A moment hierarchy for Fe₆Mn₃ as a ring of 3 diamonds

Sites 1, 4, 7 are Mn³⁺ (s = 2); sites 2, 3, 5, 6, 8, 9 are Fe³⁺ (s = 5/2). H = Σ J Sᵢ·Sⱼ over 15 bonds (model values, cm⁻¹):
J = 40 on 2–3, 5–6, 8–9
J = 30 on 1–2, 1–3, 1–8, 1–9, 2–4, 3–4, 4–5, 4–6, 5–7, 6–7, 7–8, 7–9
It has 5,832,000 states and 48 site symmetries. Enclose its ground-state energy E₀.

Bounds are rounded outwards (lower ones down, upper ones up). Gaps and percentages come from the printed bounds.

Luttinger–Tisza. As a matrix, J + diag(μ) ⪰ 0 for μ = 90 on {1,4,7} and 40 on {2,3,5,6,8,9}. Then H + ½Σ μSᵢ² is a sum of squares, and E₀ ≥ −½Σ μ s(s+1) = −½(3×90×6 + 6×40×8.75) ≥ −1860.0. With s² instead, unentangled states have ⟨H⟩ ≥ −1290.0.

Or split H into solvable pieces and their symmetry images, and add up the minima. S(A) sums the spins on the sites A:
  10 S₁·S(2,3,8,9) ≥ −10×2×(10 + 1) = −220; likewise S₄·S(2,3,5,6) and S₇·S(5,6,8,9)
  10 S(1,2,3)² ≥ 0; likewise S(1,8,9)², S(2,3,4)², S(4,5,6)², S(5,6,7)² and S(7,8,9)²
Pairs in several pieces get their full J: 20 + 10 = 30 on 1–2; 2×20 = 40 on 2–3 (and pairs equivalent by symmetry). Subtract the squares' s(s+1) terms, 60×6 + 120×8.75 = 1410. So E₀ ≥ −3×220 − 1410 = −2070.

From above, couple spins of sizes a and b to c (a ⊗ b → c), step by step. In a coupled state Sᵢ acts as gᵢS(A) (projection theorem), with g = 1 at first. Joining A to B adds the energy K times the product S(A)·S(B), where K = Σ J gᵢgⱼ over the bonds between them:
  Align S(1,7) to 4: g = 1/2.
  S₅ with S₆, 5/2 ⊗ 5/2 → 3: product (12 − 8.75 − 8.75)/2 = −2.75, K = 40, energy −110; g scales by 1/2 and 1/2.
  S₂ with S₃, 5/2 ⊗ 5/2 → 3: product (12 − 8.75 − 8.75)/2 = −2.75, K = 40, energy −110; g scales by 1/2 and 1/2.
  S(2,3) with S(5,6), 3 ⊗ 3 → 6: product (42 − 12 − 12)/2 = 9, K = 0, energy 0; g scales by 1/2 and 1/2.
  S(2,3,5,6) with S₄, 6 ⊗ 2 → 4: product (20 − 42 − 6)/2 = −14, K = 4×30×(1/4) = 30, energy −420; g scales by (42 − 14)/20 = 7/5 and −2/5.
  S₈ with S₉, 5/2 ⊗ 5/2 → 3: product (12 − 8.75 − 8.75)/2 = −2.75, K = 40, energy −110; g scales by 1/2 and 1/2.
  S(2…6) with S(8,9), 4 ⊗ 3 → 7: product (56 − 20 − 12)/2 = 12, K = 0, energy 0; g scales by (20 + 12)/56 = 4/7 and 3/7.
  S(1,7) with S(2…6,8,9), 4 ⊗ 7 → 3: product (12 − 20 − 56)/2 = −32, K = 4×30×(1/5)×(1/2) + 4×30×(3/14)×(1/2) = 174/7, energy −5568/7.
So E₀ ≤ −3×110 − 420 − 5568/7 = −10818/7, with S = 3.

Matrix-product states of spin 3 keeping 10, 29 and 31 multiplets (2 s) certify E₀ ≤ −1568.9, −1570.2 and −1570.2. From below, minimize ⟨H⟩ over moments that obey ⟨O†O⟩ ≥ 0 for O in a growing span of operators, and two commutator conditions that any ground state meets. Quadratics are Sᵢ·Sⱼ, Sᵢ×Sⱼ and the symmetric traceless tensors SᵢᵃSⱼᵇ (also with i = j). Gaps are relative to the best trial energy, −1570.2:
  the identity and the 9 spins, which is Luttinger–Tisza with the best μ (5 moments, <0.1 s): E₀ ≥ −1860.0, gap 18%
  + quadratics on the 15 bonds (34 moments, <0.1 s): E₀ ≥ −1602.3, gap 2.0%
  + quadratics on 30 pairs within distance 2 (51 moments, 0.1 s): E₀ ≥ −1594.3, gap 1.5%
  + quadratics on all 36 pairs (52 moments, 0.1 s): E₀ ≥ −1591.4, gap 1.4%
  + ⟨[H, Sᵢ·Sⱼ×Sₖ]⟩ = 0 (52 moments, <0.1 s): no gain at this precision
  + ⟨[O†, [H, O]]⟩ ≥ 0 (52 moments, 0.3 s): E₀ ≥ −1589.5, gap 1.2%
  + Sᵢ(Sⱼ·Sₖ) and Sᵢ·Sⱼ×Sₖ on connected sites (192 moments, 0.4 s): E₀ ≥ −1583.4, gap 0.84%
So −175.94 ≤ E₀/9 ≤ −174.46. Entanglement gains at least −1290 + 1570.2 = 280.2 cm⁻¹, and the enclosure's width, 13.2, is 4.7% of that.

The quadratics gain 268.6 in reaching −1591.4. That bound falls to −1633.5 (16% of the gain lost) without Sᵢ·Sⱼ, falls to −1810.2 (81% of the gain lost) without Sᵢ×Sⱼ and falls to −1596.5 (2% of the gain lost) without the tensors.

Uncertified mean ⟨Sᵢ·Sⱼ⟩ in the last relaxation (trial state in brackets):
  distance 1: −2.98 (−3.45) on 12 pairs like 1–2, −4.25 (−2.75) on 3 pairs like 2–3
  distance 2: 3.71 (3.72) on 3 pairs like 1–4, 1.52 (2.15) on 12 pairs like 2–5
  distance 3: −2.34 (−2.76) on 6 pairs like 1–5
The pieces' gap of 32% arises as the trial state's unrounded correlations give 10 S₁·S(2,3,8,9) ≈ −138 against −220 and 10 S(1,2,3)² ≈ 42 against 0.

With ⟨H⟩ at most the trial energy, quadratics and commutators certify that in any ground state ⟨Sᵢ·Sⱼ⟩, averaged over the 3 pairs like 2–3, is in [−5.69, −2.33], out of [−8.75, 6.25]. Likewise 0.1 ≤ S(S+1) ≤ 15.3, so the total spin is between 1 and 3.